Raising a lower bound with T1 and T2 operators, a few at a time: 5 electrons in 4 orbitals of the cyanomethyl radical

The cyanomethyl radical (C₂H₂N, SMILES [CH2]C#N, with its heavy atoms numbered from the left). Bond lengths in Å: C2–N 1.16. We keep 5 electrons in 4 localized ROHF/6-31G* orbitals of the doublet, and freeze the other 16. Filled in the mean field: 1 = sp(N), 2 = π(C2–N). Half filled: 3 = p(C1) − p(N). Empty: 4 = π*(C2–N).

Let a_p and b_p remove an up and a down electron from orbital p, and E_pq = a_p†a_q + b_p†b_q. Then H = Σ h_pq E_pq + ½ Σ (pq|rs) (E_pq E_rs − δ_qr E_ps) is defined by these rounded integrals, with h_pq = h_qp and (pq|rs) = (qp|rs) = (rs|pq). Any others are set to zero. That can drop small repulsion integrals, apart from their mean field, which we add to h. With that and the rounding, this H is only a model of the active space. Energies are in millihartree.
h11 = −2495, h22 = −2151, h33 = −1451, h44 = −1686, h23 = 205, h24 = 189, h34 = −291
(11|11) = 764, (11|22) = 451, (11|33) = 244, (11|44) = 462, (22|22) = 497, (22|33) = 313, (22|44) = 496, (33|33) = 480, (33|44) = 344, (44|44) = 523
(12|12) = 34, (13|13) = 12, (14|14) = 50, (23|23) = 59, (24|24) = 127, (34|34) = 65
(11|23) = −114, (11|24) = −134, (11|34) = 116, (22|23) = −59, (22|24) = 3, (22|34) = 65, (33|23) = 62, (33|24) = 11, (33|34) = −71, (44|23) = −43, (44|24) = 15, (44|34) = 55
(12|13) = −20, (12|14) = −38, (13|14) = 24, (23|24) = 47, (23|34) = −54, (24|34) = −32

E₀ is the lowest energy of this finite-basis H for 5 electrons with total spin 1/2. ⟨H⟩ is linear in the moments γ_pq = ⟨E_pq⟩ and Γ(pq|rs) = ⟨E_pq E_rs⟩ − δ_qr γ_ps, the spin-free one- and two-electron reduced density matrices (RDMs). As H is real, we can take the state to be real, with γ_pq = γ_qp and Γ(pq|rs) = Γ(rs|pq) = Γ(qp|sr). Minimizing ⟨H⟩ over all values of the moments that meet a chosen set of necessary conditions is a semidefinite program, and gives a lower bound (the variational 2-RDM method, or bootstrap).

Our operators are the excitations E_pq, the triplet excitations M_pq = √6 b_p†a_q, the singlet pairs S_pq = b_q a_p + b_p a_q, the triplet pairs T_pq = √6 a_q a_p, the hole pairs S† and T†, and c_p = √2 a_p and c†. The square roots only clear fractions. Averaging a state over all directions of its spin leaves γ and Γ unchanged, so we always do so, for trial states too. Then γ and Γ determine the averages of our operators' products, through ⟨a_p†a_q⟩ = γ_pq/2, ⟨a_p†b_r†b_s a_q⟩ = [2Γ(pq|rs) + Γ(ps|rq)]/6 and ⟨a_p†a_r†a_s a_q⟩ = [Γ(pq|rs) − Γ(ps|rq)]/6, and the same with a and b exchanged.

The N-representability conditions that we impose are:
- Sum rules, two for the number of electrons and one for the total spin: Σ γ_pp = 5, Σ_r Γ(pq|rr) = 4γ_pq and Σ Γ(pq|qp) = −4.
- The square O†O has ⟨O†O⟩ ≥ 0 for every real combination O of the operators in a chosen basis, so that their moment matrix ⟨A†B⟩ is positive semidefinite. It has a block for each type of operator, and the constant 1 counts as type E. Complete blocks give the P (S, T), Q (S†, T†) and G (E, M) conditions.

For a cubic operator O, the three-body terms cancel in the anticommutator {O†, O} = O†O + OO†, which we take as its square. So ⟨{O†, O}⟩ ≥ 0 is one more condition on the same moments (Erdahl). Cubic operators in the basis get blocks of their own, with entries ⟨{A†, B}⟩. The blocks Ec and Ma hold the products E_pq c_r (spin 1/2) and M_pq a_r (spin 3/2), and if complete they give the T2 condition. Sc and Ta hold S_pq c_r (spin 1/2) and T_pq a_r (spin 3/2), and give T1. Not all are independent, as S_pq c_r + S_qr c_p + S_rp c_q = 0.

This H is small enough to diagonalize, so we do that first. To make a trial state, we take the main kets of the exact lowest state, and optimize and round their amplitudes. This trial state, which we don't normalize, gives an upper bound. In its kets, pq creates the singlet pair a_p†b_q† + a_q†b_p†, pp creates a_p†b_p†, and a lone p creates a_p†.
ψ = 500|11 22 3⟩ − 67|11 34 2⟩ − 67|11 44 3⟩ − 40|11 33 2⟩ + 31|11 33 4⟩ − 30|11 24 3⟩ − 16|11 44 2⟩ − 16|22 44 3⟩ + 15|11 22 4⟩ + 10|22 33 4⟩
Its energy is U ≈ −6736.645, and its correlation energy, counted from its first ket, is 34. The orbitals hold 2.00, 1.93, 1.01 and 0.07 electrons, each rounded separately. By the gap we mean U minus the lower bound, and by a gain or loss a rise or fall of the lower bound. We also use E₀ to judge our progress and decide when to stop.

We start with every linear and quadratic operator in the basis. The bound is then −6738.429.

At each step we look for single operators or small groups that would rule out the current minimizer, and shortlist them, mainly by cheap estimates that use ψ. We try each candidate by solving again, and keep the one that raises the bound most per operator. Those that we show or work through are picked afterwards: the winner, and a sample that favours large gains and violations. Choices are made before rounding, and ties or very near ties are broken arbitrarily. Gains, losses and computed bounds follow from the rounded gaps, so a very small gain or loss shows as zero. Moments, matrix entries, weights and other diagnostics are each rounded from unrounded values, so they can disagree in the last digits, or show as zero when small. Numbers are computed in floating point unless they are called proved. Proved bounds are rounded outwards, and the windows between them come from the printed numbers, as do percentages. By the minimizer we mean the optimal moments, taken near their analytic centre if they aren't unique.

The dual solution is a certificate: it writes ⟨H⟩ as the bound plus nonnegative terms, such as weighted squares. A term's slack is its value in ψ, so the slacks add up to the gap and show where the bound, or ψ, falls short. In a tight certificate, an operator's square can therefore have a large weight only if the operator nearly annihilates ψ. A certificate's split into squares isn't unique, so squares that we quote in different places can come from different splits. If a square averages to −v at the minimizer, forcing it up to zero should raise the bound by about kv²/2, where k is its stiffness. A new operator often gains more than that, since it allows other squares too. One extra solve gives the stiffness of every square: 1/k = gᵀ(∇²Φ)⁻¹g, where g is the gradient of that average with respect to the independent moments, and Φ = −μ Σ log det is the interior-point solver's barrier, summed over the blocks and scalar inequalities, at the central path's point with μ = gap/200.

Step 1. The gap is 1.784. We try 22 candidates, and show 8.
(a) The minimizer has Γ(23|32) = −0.954 (−0.942 in ψ; coefficient 59 in ⟨H⟩, counting every term with this moment) and Γ(22|44) = 0.025 (0.034 in ψ). For A = S23c4, B = S34c2, C = S44c3 and D = S22c3,
⟨{A†, A}⟩ = 4 − 2γ22 − 2γ33 − 2γ44 + 2Γ(22|33) + Γ(22|44) + 2Γ(23|32) + Γ(33|44) = 0.047
⟨{A†, B}⟩ = −2 + γ22 + γ33 + γ44 − Γ(22|33) − Γ(23|32) + Γ(24|42) − Γ(33|44) − Γ(34|43) = −0.057, ⟨{B†, B}⟩ = 4 − 2γ22 − 2γ33 − 2γ44 + Γ(22|33) + Γ(22|44) + 2Γ(33|44) + 2Γ(34|43) = 0.066
⟨{A†, C}⟩ = 2γ24 − 2Γ(23|34) − 2Γ(24|33) − 2Γ(24|44) = −0.41, ⟨{B†, C}⟩ = 2γ24 + 2Γ(23|34) − 2Γ(24|44) = 0.44, ⟨{C†, C}⟩ = 8 − 4γ33 − 8γ44 + 4Γ(33|44) + 4Γ(44|44) = 3.89
⟨{A†, D}⟩ = 2γ24 − 2Γ(22|24) + 2Γ(23|34) = 0.42, ⟨{B†, D}⟩ = 2γ24 − 2Γ(22|24) − 2Γ(23|34) − 2Γ(24|33) = −0.44, ⟨{C†, D}⟩ = 4Γ(24|24) = −1.12, ⟨{D†, D}⟩ = 8 − 8γ22 − 4γ33 + 4Γ(22|22) + 4Γ(22|33) = 3.88
So O = A − 0.7B + 0.15C − 0.1D has ⟨{O†, O}⟩ = −0.042, against 0.016 in ψ.
Adding S22c3, S23c4, S34c2 and S44c3 would give the enlarged matrix the lowest eigenvalue −0.034, whose eigenvector's square has stiffness 2000, which suggests a gain of 1.2. They gain 1.142.
(b) The minimizer has Γ(23|32) = −0.954 (−0.942 in ψ; coefficient 59 in ⟨H⟩) and Γ(22|44) = 0.025 (0.034 in ψ). For A = S23c4, B = S22c3 and C = S44c3,
⟨{A†, A}⟩ = 4 − 2γ22 − 2γ33 − 2γ44 + 2Γ(22|33) + Γ(22|44) + 2Γ(23|32) + Γ(33|44) = 0.047
⟨{A†, B}⟩ = 2γ24 − 2Γ(22|24) + 2Γ(23|34) = 0.42, ⟨{B†, B}⟩ = 8 − 8γ22 − 4γ33 + 4Γ(22|22) + 4Γ(22|33) = 3.88
⟨{A†, C}⟩ = 2γ24 − 2Γ(23|34) − 2Γ(24|33) − 2Γ(24|44) = −0.41, ⟨{B†, C}⟩ = 4Γ(24|24) = −1.12, ⟨{C†, C}⟩ = 8 − 4γ33 − 8γ44 + 4Γ(33|44) + 4Γ(44|44) = 3.89
So O = A − 0.1B + 0.1C has ⟨{O†, O}⟩ = −0.019, against 0.0048 in ψ.
Adding S22c3, S23c4 and S44c3 would give eigenvalue −0.022 and stiffness 4600, so we expect 1.1. They gain 0.594, though none of them helps alone.
Gains from other candidates: E11c4, E32c2, E32c4 and E34c4 → 0.322; M23a4, M32a4 and M43a4 → 0.083; M42a3 and M43a4 → 0.056; S23c4 and S34c2 → 0.111; S24c1 → 0.033; S24c1 and S34c1 → 0.233.
We keep S22c3, S23c4, S34c2 and S44c3. To see why S23c4 and S22c3 go together, note that S23c4|11 34 2⟩ = −0.5 S22c3|11 22 3⟩ and S23c4|11 24 3⟩ = −0.5 S22c3|11 22 3⟩. In ψ, |11 34 2⟩, |11 24 3⟩ and |11 22 3⟩ have amplitudes −67, −30 and 500, so they cancel in S23c4 − 0.097 S22c3. Its square averages to 0.029 in ψ, against 0.074 for S23c4 alone. The new certificate has S22c3 in the square of S23c4 − 0.88 S34c2 − 0.17 S22c3 + 0.17 S44c3, with weight 33, and its cross terms with S22c3 supply −41 of the coefficient −108 of Γ(23|34) in ⟨H⟩.

Step 2. The gap is 0.642. We try 15 candidates, and show 9.
Terms with most slack, taking at most one from each block: the square of S23c4 − 0.88 S34c2 − 0.17 S22c3 + 0.17 S44c3 with weight 33 has 0.25; the square of S44 + 0.3 S33 + 0.14 S22 − 0.14 S23 + … with weight 44 has 0.11; the square of S13† − 0.23 S14† + 0.19 S12† with weight 88 has 0.11.
(a) The minimizer has Γ(34|44) = 0.0121 (0.0147 in ψ; coefficient 110 in ⟨H⟩) and γ34 = 0.0602 (0.0588 in ψ; coefficient −582 in ⟨H⟩). For A = S44c2, B = S34c2, C = S22c3 and D = S11c2,
⟨{A†, A}⟩ = 8 − 4γ22 − 8γ44 + 4Γ(22|44) + 4Γ(44|44) = 0.0401
⟨{A†, B}⟩ = −4γ34 + 2Γ(22|34) + 4Γ(34|44) = −0.0224, ⟨{B†, B}⟩ = 4 − 2γ22 − 2γ33 − 2γ44 + Γ(22|33) + Γ(22|44) + 2Γ(33|44) + 2Γ(34|43) = 0.0818
⟨{A†, C}⟩ = −4Γ(24|34) = −0.064, ⟨{B†, C}⟩ = 2γ24 − 2Γ(22|24) − 2Γ(23|34) − 2Γ(24|33) = −0.444, ⟨{C†, C}⟩ = 8 − 8γ22 − 4γ33 + 4Γ(22|22) + 4Γ(22|33) = 3.86
⟨{A†, D}⟩ = 4Γ(14|14) = −0.311, ⟨{B†, D}⟩ = 4Γ(13|14) = −0.088, ⟨{C†, D}⟩ = −4Γ(12|13) = 0.02, ⟨{D†, D}⟩ = 8 − 8γ11 − 4γ22 + 4Γ(11|11) + 4Γ(11|22) = 7.70
So O = A + 0.9B + 0.13C + 0.05D has ⟨{O†, O}⟩ = −0.0088, against 0.0033 in ψ.
Adding S11c2 and S44c2 would give eigenvalue −0.0056 and stiffness 14000, so we expect 0.22. They gain 0.215, and separately they gain 0.056 and 0.000.
(b) The minimizer has Γ(22|34) = 0.085 (0.080 in ψ; coefficient 130 in ⟨H⟩). For A = S33c2, B = S34c2 and C = S44c3,
⟨{A†, A}⟩ = 8 − 4γ22 − 8γ33 + 4Γ(22|33) + 4Γ(33|33) = 0.0315
⟨{A†, B}⟩ = −4γ34 + 2Γ(22|34) + 4Γ(33|34) = 0.0260, ⟨{B†, B}⟩ = 4 − 2γ22 − 2γ33 − 2γ44 + Γ(22|33) + Γ(22|44) + 2Γ(33|44) + 2Γ(34|43) = 0.0818
⟨{A†, C}⟩ = −4Γ(24|34) = −0.064, ⟨{B†, C}⟩ = 2γ24 + 2Γ(23|34) − 2Γ(24|44) = 0.444, ⟨{C†, C}⟩ = 8 − 4γ33 − 8γ44 + 4Γ(33|44) + 4Γ(44|44) = 3.86
So O = A − B + 0.13C has ⟨{O†, O}⟩ = −0.0055, against 0.0012 in ψ.
Adding S33c2 would give eigenvalue −0.0035 and stiffness 9000, so we expect 0.055. It gains 0.074.
Gains from other candidates: E11c2 and E12c1 → 0.025; E11c3 and E13c1 → 0.128; E11c4 and E14c1 → 0.025; S11c2 → 0.056; S11c2, S22c4 and S44c2 → 0.216; S11c2, S33c2 and S44c2 → 0.260; S11c3 → 0.030.
We keep S11c2 and S44c2.

Step 3. The gap is 0.427. We try 15 candidates, and show 8.
Terms with most slack: the square of S34c2 − 0.82 S23c4 + 0.46 S44c2 + 0.18 S22c3 + … with weight 39 has 0.24.
(a) The minimizer has Γ(11|44) = 0.1284 (0.1318 in ψ). For A = E14c1 and B = E11c4,
⟨{A†, A}⟩ = 2γ11 − Γ(11|11) + Γ(11|44) + 2Γ(14|41) = 1.99610
⟨{A†, B}⟩ = −γ11 − Γ(11|11) = −3.99245, ⟨{B†, B}⟩ = 2γ11 + 2Γ(11|11) = 7.98491
So O = A + 0.5B has ⟨{O†, O}⟩ = −0.00012, against 0 in ψ.
Adding E11c4 and E14c1 would give eigenvalue −0.00010 and stiffness 130000, so we expect 0.001. They gain 0.001, though neither helps alone.
(b) The minimizer has Γ(22|34) = 0.0820 (0.0799 in ψ; coefficient 130 in ⟨H⟩). For A = S34c2, B = S33c2, C = S44c2 and D = S44c3,
⟨{A†, A}⟩ = 4 − 2γ22 − 2γ33 − 2γ44 + Γ(22|33) + Γ(22|44) + 2Γ(33|44) + 2Γ(34|43) = 0.0831
⟨{A†, B}⟩ = −4γ34 + 2Γ(22|34) + 4Γ(33|34) = 0.02286, ⟨{B†, B}⟩ = 8 − 4γ22 − 8γ33 + 4Γ(22|33) + 4Γ(33|33) = 0.0310
⟨{A†, C}⟩ = −4γ34 + 2Γ(22|34) + 4Γ(34|44) = −0.0184, ⟨{B†, C}⟩ = 4Γ(34|34) = 0.0172, ⟨{C†, C}⟩ = 8 − 4γ22 − 8γ44 + 4Γ(22|44) + 4Γ(44|44) = 0.041
⟨{A†, D}⟩ = 2γ24 + 2Γ(23|34) − 2Γ(24|44) = 0.4454, ⟨{B†, D}⟩ = −4Γ(24|34) = −0.0699, ⟨{C†, D}⟩ = −4γ23 + 4Γ(23|44) = −0.298, ⟨{D†, D}⟩ = 8 − 4γ33 − 8γ44 + 4Γ(33|44) + 4Γ(44|44) = 3.855
So O = A − 0.9B − 0.3C − 0.15D has ⟨{O†, O}⟩ = −0.0015, against 0.00031 in ψ.
Adding S33c2 would give eigenvalue −0.0015 and stiffness 10000, so we expect 0.011. It gains 0.045.
(c) The minimizer has γ11 = 1.9962, Γ(11|11) = 1.9962, Γ(11|33) = 2.0123 and Γ(13|31) = −1.0075. For O = E13c1 + 0.5 E11c3,
⟨{O†, O}⟩ = [2γ11 − Γ(11|11) + Γ(11|33) + 2Γ(13|31)] + 0.25[2γ11 + 2Γ(11|11)] − [γ11 + Γ(11|11)] = 1.9935 + 1.9962 − 3.9924 = −0.0027, against 0 in ψ.
Adding E11c3 and E13c1 would give eigenvalue −0.0021 and stiffness 53000, so we expect 0.12. They gain 0.077, though neither helps alone.
Gains from other candidates: S11c3 → 0.032; S11c4 → 0.031; S22c1, S23c1 and S44c1 → 0.011; S33c1, S34c1 and S44c1 → 0.013; S33c4 → 0.008.
We keep S33c2, which takes three electrons from π(C2–N) and p(C1) − p(N). The new certificate has S33c2 in the square of S34c2 − 0.78 S23c4 − 0.45 S33c2 − 0.19 S44c3 + …, with weight 36, and its cross terms with S33c2 supply 51 of the coefficient 94 of Γ(23|42) in ⟨H⟩.

Step 4. The gap is 0.382. We try 12 candidates, and show 6.
Slack in each block or other part of the certificate, leaving out any that rounds to zero: E 0.031, M 0.083, S 0.004, S† 0.127, Sc 0.137.
(a) The minimizer has γ11 = 1.9965, Γ(11|11) = 1.9965, Γ(11|33) = 2.0128 and Γ(13|31) = −1.0077. For O = E13c1 + 0.5 E11c3,
⟨{O†, O}⟩ = [2γ11 − Γ(11|11) + Γ(11|33) + 2Γ(13|31)] + 0.25[2γ11 + 2Γ(11|11)] − [γ11 + Γ(11|11)] = 1.9939 + 1.9965 − 3.9930 = −0.0026, against 0 in ψ.
Adding E11c3 and E13c1 would give eigenvalue −0.0020 and stiffness 180000, so we expect 0.36. They gain 0.136, though neither helps alone.
(b) The minimizer has γ23 = 0.0978 (0.0965 in ψ; coefficient 410 in ⟨H⟩) and Γ(23|44) = 0.0231 (0.0250 in ψ; coefficient −86 in ⟨H⟩). For A = S23c4, B = S33c4, C = S22c3 and D = S44c3,
⟨{A†, A}⟩ = 4 − 2γ22 − 2γ33 − 2γ44 + 2Γ(22|33) + Γ(22|44) + 2Γ(23|32) + Γ(33|44) = 0.07348
⟨{A†, B}⟩ = −4γ23 + 4Γ(23|33) + 2Γ(23|44) = 0.00845, ⟨{B†, B}⟩ = 8 − 8γ33 − 4γ44 + 4Γ(33|33) + 4Γ(33|44) = 0.02019
⟨{A†, C}⟩ = 2γ24 − 2Γ(22|24) + 2Γ(23|34) = 0.4201, ⟨{B†, C}⟩ = −4Γ(23|24) = 0.2087, ⟨{C†, C}⟩ = 8 − 8γ22 − 4γ33 + 4Γ(22|22) + 4Γ(22|33) = 3.856
⟨{A†, D}⟩ = 2γ24 − 2Γ(23|34) − 2Γ(24|33) − 2Γ(24|44) = −0.4200, ⟨{B†, D}⟩ = 4γ34 − 4Γ(33|34) − 4Γ(34|44) = 0.0832, ⟨{C†, D}⟩ = 4Γ(24|24) = −1.019, ⟨{D†, D}⟩ = 8 − 4γ33 − 8γ44 + 4Γ(33|44) + 4Γ(44|44) = 3.855
So O = A + 0.61B − 0.13C + 0.06D has ⟨{O†, O}⟩ = −0.00039, against 0.0033 in ψ.
Adding S33c4 would give eigenvalue −0.0016 and stiffness 6900, so we expect 0.009. It gains 0.015.
Gains from other candidates: S11c3 → 0.024; S11c4 → 0.021; S22c1, S33c1 and S34c1 → 0.007; S33c1, S34c1 and S44c1 → 0.024.
We keep E11c3 and E13c1. Note that E13c1|11 22 3⟩ = −0.5 E11c3|11 22 3⟩. So this ket of ψ is annihilated by E13c1 + 0.5 E11c3. Its square averages to 0 in ψ, against 2.0 for E13c1 alone. The new certificate has E11c3 in the square of E13c1 + 0.5 E11c3, with weight 61.

Step 5. The gap is 0.246. We try 18 candidates, and show 6.
add | lowest eigenvector of the enlarged matrix | eigenvalue −v | eigenvector's square in ψ | k | kv²/2 | gain
E11c4, E14c1 | 0.8 E14c1 + 0.4 E11c4 − 0.4 E13c1 − 0.2 E11c3 | −0.00034 | <0.000001 | 88000 | 0.005 | 0.007
S11c3, S11c4, S22c4 | 0.8 S23c4 − 0.4 S34c2 + 0.3 S44c2 − 0.3 S22c4 + … | −0.0014 | 0.0019 | 12000 | 0.012 | 0.054
S11c4 | 0.8 S23c4 − 0.5 S34c2 + 0.3 S44c2 + 0.05 S11c4 + … | −0.00054 | 0.0023 | 170000 | 0.025 | 0.027
S11c4, S33c4 | 0.7 S23c4 − 0.5 S34c2 + 0.3 S33c4 + 0.3 S44c2 + … | −0.0012 | 0.0021 | 11000 | 0.008 | 0.035
S22c1, S23c1, S44c1 | S44c1 + 0.1 S22c1 − 0.06 S23c1 | −0.0020 | 0.00005 | 15000 | 0.030 | 0.022
S33c4 | 0.6 S23c4 − 0.5 S34c2 + 0.4 S33c4 + 0.4 S44c2 + … | −0.00074 | 0.0018 | 9300 | 0.003 | 0.006
We keep S11c4, which takes three electrons from sp(N) and π*(C2–N).

Step 6. The gap is 0.219. We try 10 candidates, and show 6.
Terms with most slack: the square of S34c2 − 0.72 S23c4 − 0.36 S33c2 − 0.16 S44c3 + … with weight 47 has 0.12.
add | eigenvector | −v | in ψ | k | kv²/2 | gain
E11c4, E14c1 | 0.8 E14c1 + 0.4 E11c4 − 0.4 E13c1 − 0.2 E11c3 | −0.00031 | <0.000001 | 89000 | 0.004 | 0.006
S11c3 | 0.7 S34c2 − 0.7 S23c4 − 0.2 S44c2 − 0.008 S11c3 + … | −0.00024 | 0.0016 | 1500000 | 0.043 | 0.017
S22c1, S23c1, S44c1 | S44c1 + 0.1 S22c1 − 0.06 S23c1 | −0.0018 | 0.00007 | 16000 | 0.026 | 0.019
S22c1, S34c1, S44c1 | S44c1 − 0.2 S34c1 + 0.1 S22c1 | −0.0013 | 0.0014 | 12000 | 0.010 | 0.009
S22c4 | 0.7 S23c4 + 0.4 S44c2 − 0.4 S22c4 − 0.3 S34c2 + … | −0.00082 | 0.0015 | 10000 | 0.003 | 0.010
S33c4 | 0.6 S23c4 − 0.5 S34c2 + 0.4 S33c4 + 0.4 S44c2 + … | −0.0010 | 0.0016 | 8200 | 0.004 | 0.008
We keep S11c3, which takes three electrons from sp(N) and p(C1) − p(N).

Step 7. The gap is 0.202. We try 9 candidates, and show 6.
(a) The minimizer has Γ(11|44) = 0.1290 (0.1318 in ψ). For A = S44c1, B = S34c1, C = S33c1 and D = S22c1,
⟨{A†, A}⟩ = 8 − 4γ11 − 8γ44 + 4Γ(11|44) + 4Γ(44|44) = 0.1405
⟨{A†, B}⟩ = −4γ34 + 2Γ(11|34) + 4Γ(34|44) = 0.0551, ⟨{B†, B}⟩ = 4 − 2γ11 − 2γ33 − 2γ44 + Γ(11|33) + Γ(11|44) + 2Γ(33|44) + 2Γ(34|43) = 0.1196
⟨{A†, C}⟩ = 4Γ(34|34) = 0.0178, ⟨{B†, C}⟩ = −4γ34 + 2Γ(11|34) + 4Γ(33|34) = 0.0945, ⟨{C†, C}⟩ = 8 − 4γ11 − 8γ33 + 4Γ(11|33) + 4Γ(33|33) = 0.078
⟨{A†, D}⟩ = 4Γ(24|24) = −1.013, ⟨{B†, D}⟩ = 4Γ(23|24) = −0.211, ⟨{C†, D}⟩ = 4Γ(23|23) = 0.013, ⟨{D†, D}⟩ = 8 − 4γ11 − 8γ22 + 4Γ(11|22) + 4Γ(22|22) = 7.57
So O = A − 0.7B + 0.6C + 0.11D has ⟨{O†, O}⟩ = −0.0050, against 0.00074 in ψ.
Adding S22c1, S33c1, S34c1 and S44c1 would give eigenvalue −0.0026 and stiffness 29000, so we expect 0.10. They gain 0.060.
(b) The minimizer has Γ(11|44) = 0.1290 (0.1318 in ψ). For A = E14c1 and B = E11c4,
⟨{A†, A}⟩ = 2γ11 − Γ(11|11) + Γ(11|44) + 2Γ(14|41) = 1.99653
⟨{A†, B}⟩ = −γ11 − Γ(11|11) = −3.99368, ⟨{B†, B}⟩ = 2γ11 + 2Γ(11|11) = 7.9874
So O = A + 0.5B has ⟨{O†, O}⟩ = −0.00030, against 0 in ψ.
Adding E11c4 and E14c1 would give eigenvalue −0.00032 and stiffness 92000, so we expect 0.005. They gain 0.006, though neither helps alone.
Gains from other candidates: S22c1, S23c1 and S44c1 → 0.020; S22c1, S34c1 and S44c1 → 0.009; S22c4 → 0.010; S33c4 → 0.005.
We keep S22c1, S33c1, S34c1 and S44c1. Note that S44c1|11 44 3⟩ = S22c1|11 22 3⟩. These kets have amplitudes −67 and 500 in ψ, so they cancel in S44c1 + 0.13 S22c1. Its square averages to 0.0080 in ψ, against 0.14 for S44c1 alone. The new certificate has S22c1 in the square of S34c1 − 0.96 S33c1 − 0.94 S44c1 − 0.1 S22c1, with weight 11.

Step 8. The gap is 0.142. We try 12 candidates, and show 6.
Slack by part: E 0.027, S† 0.014, T† 0.004, Sc 0.097.
Terms with most slack: the square of S34c2 − 0.89 S23c4 − 0.53 S33c2 − 0.21 S44c3 + … with weight 39 has 0.085.
add | eigenvector | −v | in ψ | k | kv²/2 | gain
M11a2, M11a3 | 0.9 M11a3 − 0.5 M11a2 | −0.000079 | 0 | 16000 | <0.001 | 0.000
M11a2, M11a4 | 0.9 M11a4 − 0.4 M11a2 | −0.000064 | 0 | 16000 | <0.001 | 0.000
M11a3, M11a4 | 0.7 M11a4 − 0.7 M11a3 | −0.00023 | 0 | 8700 | <0.001 | 0.001
S22c4 | 0.6 S23c4 + 0.5 S44c2 − 0.5 S22c4 − 0.3 S34c2 + … | −0.0015 | 0.0011 | 5300 | 0.006 | 0.015
S23c1 | 0.9 S44c1 + 0.2 S33c1 − 0.2 S34c1 − 0.05 S23c1 + … | −0.00019 | 0.000031 | 27000 | <0.001 | 0.001
S24c1 | 0.7 S24c1 + 0.5 S44c1 − 0.4 S34c1 + 0.1 S33c1 + … | −0.00085 | 0.000061 | 7700 | 0.003 | 0.006
We keep S22c4, which takes three electrons from π(C2–N) and π*(C2–N). Since S22c4 takes an electron from the nearly empty π*(C2–N), and its adjoint puts an electron into the nearly full π(C2–N), both nearly annihilate ψ, and its square averages to only 0.027 there. The new certificate has S22c4 in the square of S44c2 + 0.59 S23c4 − 0.22 S22c4 + 0.06 S34c2 + …, with weight 26, and its cross terms with S22c4 supply −26 of the coefficient −118 of Γ(22|23) in ⟨H⟩.

Step 9. The gap is 0.127. We try 8 candidates, and show 3.
add | eigenvector | −v | in ψ | k | kv²/2 | gain
M11a2, M11a3 | 0.9 M11a3 − 0.5 M11a2 | −0.000066 | 0 | 18000 | <0.001 | 0.000
S23c1 | S44c1 + 0.1 S22c1 + 0.1 S33c1 − 0.06 S23c1 + … | −0.00048 | 0.000006 | 30000 | 0.003 | 0.004
S24c1 | 0.8 S24c1 + 0.5 S44c1 − 0.3 S34c1 + 0.09 S33c1 + … | −0.00025 | 0.000053 | 9400 | <0.001 | 0.001
We keep S23c1, which takes three electrons from sp(N), π(C2–N) and p(C1) − p(N).

Step 10. The gap is 0.123. We try 4 candidates, and show 2.
(a) The minimizer has Γ(11|23) = 0.1921 (0.1930 in ψ; coefficient −228 in ⟨H⟩). For A = M11a3 and B = M11a2,
⟨{A†, A}⟩ = 3γ11 − 3Γ(11|11) − Γ(11|33) − 2Γ(13|31) = 0.00006
⟨{A†, B}⟩ = −Γ(11|23) − 2Γ(12|31) = 0.00024, ⟨{B†, B}⟩ = 3γ11 − 3Γ(11|11) − Γ(11|22) − 2Γ(12|21) = 0.00029
So O = A − 0.6B has ⟨{O†, O}⟩ = −0.00012, against 0 in ψ.
Adding M11a2 and M11a3 would give eigenvalue −0.000084 and stiffness 18000, so we expect less than 0.001. They gain 0.000.
(b) The minimizer has Γ(11|24) = 0.0120 (0.0153 in ψ; coefficient −268 in ⟨H⟩) and Γ(11|44) = 0.1290 (0.1318 in ψ). For A = S24c1, B = S44c1, C = S34c1 and D = S22c1,
⟨{A†, A}⟩ = 4 − 2γ11 − 2γ22 − 2γ44 + Γ(11|22) + Γ(11|44) + 2Γ(22|44) + 2Γ(24|42) = 0.00348
⟨{A†, B}⟩ = −4γ24 + 2Γ(11|24) + 4Γ(24|44) = −0.00265, ⟨{B†, B}⟩ = 8 − 4γ11 − 8γ44 + 4Γ(11|44) + 4Γ(44|44) = 0.1417
⟨{A†, C}⟩ = −2γ23 + Γ(11|23) + 2Γ(23|44) + 2Γ(24|43) = 0.01787, ⟨{B†, C}⟩ = −4γ34 + 2Γ(11|34) + 4Γ(34|44) = 0.0548, ⟨{C†, C}⟩ = 4 − 2γ11 − 2γ33 − 2γ44 + Γ(11|33) + Γ(11|44) + 2Γ(33|44) + 2Γ(34|43) = 0.1197
⟨{A†, D}⟩ = −4γ24 + 2Γ(11|24) + 4Γ(22|24) = 0.0483, ⟨{B†, D}⟩ = 4Γ(24|24) = −1.0084, ⟨{C†, D}⟩ = 4Γ(23|24) = −0.215, ⟨{D†, D}⟩ = 8 − 4γ11 − 8γ22 + 4Γ(11|22) + 4Γ(22|22) = 7.57
So O = A + 0.4B − 0.26C + 0.04D has ⟨{O†, O}⟩ = −0.00039, against 0.000021 in ψ.
Adding S24c1 would give eigenvalue −0.00035 and stiffness 9900, so we expect 0.001. It gains 0.004.
We keep S24c1, which takes three electrons from sp(N), π(C2–N) and π*(C2–N). Since S24c1 takes an electron from the nearly empty π*(C2–N), and its adjoint puts an electron into the nearly full sp(N), both nearly annihilate ψ, and its square averages to only 0.0040 there. The new certificate has S24c1 in the square of S24c1 − 0.4 S33c1 + 0.22 S44c1 + 0.16 S34c1 + …, with weight 42.

Step 11. The gap is 0.119. We try 5 candidates, and show 3.
Gains from some candidates: E23c3 → 0.000; E23c3, E33c3 and E43c2 → 0.001; S33c4 → 0.000.
A larger group can help where its members can't. So when progress is slow, we may also add many of a block's operators at once, and repeatedly drop those that the certificate needs least. Of the groups along the way that are small enough for one step (never over 14) and keep over 15% of the gain that the pruning starts with, we take the one that gains most per operator. Blocks that are hardly violated or lack fewer than four operators are left out. A dash means that the operators added gain too little to be worth pruning, or that pruning left no such group.
block | lowest eigenvalue if complete | missing operators | gain from all | group left by pruning | its gain | per operator
Ec | −0.0019 | 62 | 0.097 | E11c4, E22c3, E22c4, E23c2, E24c3, E24c4, E32c2, E33c2, E33c3, E41c1, E42c3, E43c2, E43c4, E44c3 | 0.034 | 0.0024
Ma | −0.0014 | 24 | 0.008 | M11a2, M11a3, M22a3, M22a4, M23a4, M32a3, M32a4, M33a4, M42a3, M42a4, M43a4 | 0.008 | 0.0007
Sc | −0.000092 | 8 | 0.001 | – | – | –
We keep E11c4, E22c3, E22c4, E23c2, E24c3, E24c4, E32c2, E33c2, E33c3, E41c1, E42c3, E43c2, E43c4 and E44c3.

With 32 operators added, the bound is −6736.730 and the gap is 0.085. We stop here, because little is left to gain in this way.

To judge what completing one block would gain, we can add up kv²/2 over the negative eigenvectors that it would have at the last minimizer:
block | lowest eigenvalue | Σ kv²/2 | gain
Ec | −0.0010 | 0.042 | 0.063
Ma | −0.00042 | 0.002 | 0.001
Sc | −0.00047 | 0.003 | 0.004
Ta | 0.0037 | 0 | 0.000
Completing every cubic block would leave a gap of 0.022.

To see which of the first 10 choices still matter, we take each out of the final basis in turn:
operators | gain when added | loss if removed now
S22c3, S23c4, S34c2, S44c3 | 1.142 | 0.213
S11c2, S44c2 | 0.215 | 0.051
S33c2 | 0.045 | 0.112
E11c3, E13c1 | 0.136 | 0.073
S11c4 | 0.027 | 0.020
S11c3 | 0.017 | 0.008
S22c1, S33c1, S34c1, S44c1 | 0.060 | 0.044
S22c4 | 0.015 | 0.026
S23c1 | 0.004 | 0.006
S24c1 | 0.004 | 0.001

The sum-of-squares certificate for the conditions that we chose, rounded to rational numbers and verified in exact arithmetic, proves E₀ ≥ −6736.731. These are some of its main squares:
weight | operator | slack
147 | E24 + 0.26 E33 − 0.15 E34 − 0.32 + … | 0.005
128 | S22† + 0.14 S44† + 0.13 S34† + 0.09 S33† + … | 0.001
54 | E13c1 − 0.76 E23c2 + 0.65 E43c4 + 0.46 E11c3 + … | 0.020
38 | S34c2 − 0.64 S33c2 − 0.53 S23c4 − 0.16 S44c3 + … | 0.030
20 | S44c1 + 0.52 S33c1 − 0.52 S34c1 + 0.12 S22c1 + … | 0.002
17 | S44c2 + 0.51 S23c4 − 0.3 S22c4 + 0.15 S44c3 + … | 0.009
Note that E13c1|11 22 3⟩ = E23c2|11 22 3⟩. So this ket of ψ is annihilated by E13c1 − E23c2. Its square averages to 0.15 in ψ, against 2.0 for E13c1 alone.

With the trial state, we have proved −6736.731 ≤ E₀ ≤ −6736.645, a window of 0.086, or 0.25% of ψ's correlation energy. Our earlier diagonalization gave E₀ ≈ −6736.650, so the lower bound is off by 0.081 and the upper by 0.005.